Consistent marginals for the spin-½ XX two-leg ladder with a Dzyaloshinskii–Moriya term

Each cell n ∈ ℤ has spins aₙ and bₙ of length ½ (ħ = 1), and

H = Σₙ [aˣₙaˣₙ₊₁ + aʸₙaʸₙ₊₁ + bˣₙbˣₙ₊₁ + bʸₙbʸₙ₊₁ + 0.5 (aˣₙbˣₙ + aʸₙbʸₙ) + aᶻₙaˣₙ₊₁ − aˣₙaᶻₙ₊₁ + bᶻₙbˣₙ₊₁ − bˣₙbᶻₙ₊₁].

Bound the ground-state energy per cell, e, by requiring a cluster's density matrix to look translation invariant.

Gaps and percentages come from the printed, rounded numbers, unless stated otherwise.

On the consecutive sites b₁, a₂, b₂, a₃, b₃, a₄ (written b₁…a₄), sharing each term equally among its copies gives

K = (1/2) (aˣ₂aˣ₃ + aʸ₂aʸ₃ + aˣ₃aˣ₄ + aʸ₃aʸ₄ + bˣ₁bˣ₂ + bʸ₁bʸ₂ + bˣ₂bˣ₃ + bʸ₂bʸ₃ + aᶻ₂aˣ₃ − aˣ₂aᶻ₃ + aᶻ₃aˣ₄ − aˣ₃aᶻ₄ + bᶻ₁bˣ₂ − bˣ₁bᶻ₂ + bᶻ₂bˣ₃ − bˣ₂bᶻ₃) + (1/4) (aˣ₂bˣ₂ + aʸ₂bʸ₂ + aˣ₃bˣ₃ + aʸ₃bʸ₃),

whose translates add up to H. The lowest of the 64 levels of K is −1.14584. So e ≥ −1.1459 (bounds are verified and rounded outwards). Averaged over translations, the true state has the same reduced density matrix (marginal) on b₁…a₃ and b₂…a₄, and minimizing ⟨K⟩ under that condition raises the bound to −1.1052. To see what matters, each row below requires one more operator to have the same mean on all its copies in the cluster. Each was picked for its gain and simplicity, from up to 13 tried at that step.

operator | copies' means in the previous optimal density matrix | e ≥ | part of the full gain so far | lost if only this row is dropped (from unrounded values)
bᶻₙaˣₙ₊₁ | 0.11, 0.02, −0.08 | −1.1280 | 44% | 17%
bʸₙaʸₙ₊₁ | 0.122, 0.052, 0.120 | −1.1237 | 55% | 39%
bˣₙaᶻₙ₊₁ | −0.066, −0.018, −0.084 | −1.1177 | 69% | 16%
bᶻₙaᶻₙ₊₁ | 0.044, 0.011, 0.044 | −1.1143 | 78% | 6%
bˣₙaˣₙ₊₁ | 0.066, 0.023, 0.066 | −1.1120 | 83% | 6%
bᶻₙaᶻₙ₊₁bˣₙ₊₁aˣₙ₊₂ | 0.023, 0.017 | −1.1108 | 86% | 3%

The multipliers of these conditions add terms that cancel between translates. Rounded, they give the certificate

K′ = 0.5 (aˣ₂aˣ₃ + aʸ₂aʸ₃) + 0.5 (aˣ₃aˣ₄ + aʸ₃aʸ₄) + 0.5 (bˣ₁bˣ₂ + bʸ₁bʸ₂) + 0.5 (bˣ₂bˣ₃ + bʸ₂bʸ₃) + 0.25 (aˣ₂bˣ₂ + aʸ₂bʸ₂) + 0.25 (aˣ₃bˣ₃ + aʸ₃bʸ₃) + 0.5 (aᶻ₂aˣ₃ − aˣ₂aᶻ₃) + 0.5 (aᶻ₃aˣ₄ − aˣ₃aᶻ₄) + 0.5 (bᶻ₁bˣ₂ − bˣ₁bᶻ₂) + 0.5 (bᶻ₂bˣ₃ − bˣ₂bᶻ₃) + 0.13 bᶻ₁aˣ₂ − 0.16 bᶻ₂aˣ₃ + 0.03 bᶻ₃aˣ₄ + 0.14 bʸ₁aʸ₂ − 0.28 bʸ₂aʸ₃ + 0.14 bʸ₃aʸ₄ − 0.04 bˣ₁aᶻ₂ + 0.18 bˣ₂aᶻ₃ − 0.14 bˣ₃aᶻ₄ + 0.04 bᶻ₁aᶻ₂ − 0.09 bᶻ₂aᶻ₃ + 0.05 bᶻ₃aᶻ₄ + 0.06 bˣ₁aˣ₂ − 0.11 bˣ₂aˣ₃ + 0.05 bˣ₃aˣ₄ + 0.33 bᶻ₁aᶻ₂bˣ₂aˣ₃ − 0.33 bᶻ₂aᶻ₃bˣ₃aˣ₄.

The lowest of the 64 levels of K′ is −1.11202. So e ≥ −1.1121. The last row's −1.1108 uses the multipliers before rounding, and the full −1.1052 uses all the conditions, in separate certificates.

Matrix-product states of bond dimension χ give e ≤ −0.810 (χ = 2), −0.976 (χ = 4), −0.993 (χ = 8), −1.001 (χ = 16) and −1.002 (χ = 32). The best product state found has −0.644, so the correlation energy is about 0.358. The table's three lower bounds impose no condition, equal means for the terms of H, and equal marginals. The gap from the third to −1.002 is given relative to the correlation energy.

best cluster tried of each length | states | no condition | terms of H | marginals | gap | time
a₁…b₂ | 16 | −1.632 | −1.632 | −1.630 | 175% | 0.3 s
a₁…a₃ | 32 | −1.368 | −1.368 | −1.361 | 100% | 0.02 s
b₁…a₄ | 64 | −1.1459 | −1.144 | −1.1052 | 29% | 0.05 s
a₁…a₄ | 128 | −1.153 | −1.114 | −1.102 | 28% | 0.3 s
a₁…b₄ | 256 | −1.188 | −1.106 | −1.101 | 28% | 3 s

Hence −1.101 ≤ e ≤ −1.002. The lower bound comes from the marginals on a₁…b₄, by a separate certificate that is not printed. On a₁…b₄, operators outside H close 5% of the gap left at −1.106.

uncertified mean (a selection) | optimum on 6 spins | on 8 | trial state
aˣₙaˣₙ₊₁ + aʸₙaʸₙ₊₁ | −0.236 | −0.236 | −0.215
bˣₙbˣₙ₊₁ + bʸₙbʸₙ₊₁ | −0.236 | −0.236 | −0.215
aˣₙbˣₙ + aʸₙbʸₙ | −0.103 | −0.086 | −0.148
aᶻₙaˣₙ₊₁ − aˣₙaᶻₙ₊₁ | −0.291 | −0.292 | −0.249
bᶻₙbˣₙ₊₁ − bˣₙbᶻₙ₊₁ | −0.291 | −0.292 | −0.249
bᶻₙaˣₙ₊₁ | 0.027 | 0.025 | 0.041
bʸₙaʸₙ₊₁ | 0.045 | 0.045 | 0.059
bˣₙaᶻₙ₊₁ | −0.027 | −0.025 | −0.041

The optimum has entropy 1.92 bits on b₁…a₄ but 2.34 on b₁…a₃, a drop that no translation-invariant state can have. On a₁…b₄ the drop is 1.9 bits.

With coefficient g on O = aᶻₙaˣₙ₊₁ − aˣₙaᶻₙ₊₁ + bᶻₙbˣₙ₊₁ − bˣₙbᶻₙ₊₁, equal marginals within a₁…a₄ and freshly optimized trial states with χ ≤ 16 give:

g | e ≥ | e ≤ | product state | gap | ⟨O⟩ at the optimum | in the trial state
0.25 | −0.778 | −0.747 | −0.625 | 25% | −0.051 | −0.137
0.5 | −0.850 | −0.800 | −0.625 | 29% | −0.402 | −0.281
1 | −1.102 | −1.001 | −0.644 | 28% | −0.583 | −0.496
1.5 | −1.412 | −1.270 | −0.860 | 35% | −0.645 | −0.569
2 | −1.741 | −1.562 | −1.097 | 38% | −0.671 | −0.596